The saturation field of a spin-½ Heisenberg strip with three sites, two pentagons and two hexagons per cell

Each cell n ∈ ℤ has spins aₙ, bₙ and cₙ of length ½ (ħ = 1), and

H = H₀ − h Sᶻ_total, with H₀ = Σₙ [aₙ·cₙ + 2 (aₙ·bₙ₊₁ + bₙ·cₙ₊₁ + bₙ·bₙ₊₁ + cₙ·aₙ₊₂)].

Bracket h_sat, the least h at which the polarized state is a ground state.

Upper bounds are rounded up.

The polarized state has ⟨H₀⟩ = 1/4 + 4 × 2 × 1/4 = 2.25 per cell. A magnon (one spin lowered by a step) of momentum k costs an eigenvalue of h + T, where the Hermitian matrix T has

T_aa = −2.5, T_bb = −4 + 2 cos k, T_cc = −2.5, T_ab = e^(ik), T_ac = 0.5 + e^(−2ik), T_bc = e^(ik).

With u = cos k, det(h + T) = h³ + 2uh² − 9h² − 2u²h − 10uh + 24h + 16u⁴ − 4u³ − 6u² + 12u − 18. This is h(h − 3)(h − 4) at k = 0 and (h − 4)(h² − 7h + 4) at k = π. Over all k, the largest root in h occurs at k ≈ 0.897π. Below it a magnon lowers the energy, so h_sat ≥ h₁ ≈ 6.388345.

For each spin let ν = ½ − Sᶻ and β = S⁺. Then, summing the quadratic form over sites, H = const + β†(h + T)β + V, with

V = Σₙ [ν(aₙ)ν(cₙ) + 2 [ν(aₙ)ν(bₙ₊₁) + ν(bₙ)ν(cₙ₊₁) + ν(bₙ)ν(bₙ₊₁) + ν(cₙ)ν(aₙ₊₂)]].

Every part is nonnegative at h₁, so h_sat = h₁ exactly.

For comparison, H is the sum of the translates of

K = a₂·c₂ + 2 (a₂·b₃ + b₁·c₂ + c₁·a₃) + b₁·b₂ + b₂·b₃ − h[(1/2) (aᶻ₂ + aᶻ₃ + cᶻ₁ + cᶻ₂) + (1/3) (bᶻ₁ + bᶻ₂ + bᶻ₃)],

whose polarized state lies below all its states with 1, 2, 3 and 4 magnons beyond h ≈ 6.886001, 6.501, 5.494 and 4.137 respectively (no larger number needs more than the highest of these), so h_sat ≤ 6.88601. Adding to K the best terms that cancel between translates gives 6.38835.

With coupling g on aₙ·bₙ₊₁ + bₙ·cₙ₊₁ + bₙ·bₙ₊₁ + cₙ·aₙ₊₂:

g | h₁ | reached at | best upper bound on b₁…a₄
−2 | 0.4550 | k ≈ 0.481π | 0.4655
0.5 | 1.8145 | k ≈ 0.836π | 1.8146
1 | 3.2471 | k ≈ 0.847π | 3.2471
3 | 9.5643 | k ≈ 0.926π | 9.5643
4 | 12.7466 | k ≈ 0.946π | 12.7467
6 | 19.1169 | k ≈ 0.985π | 19.1169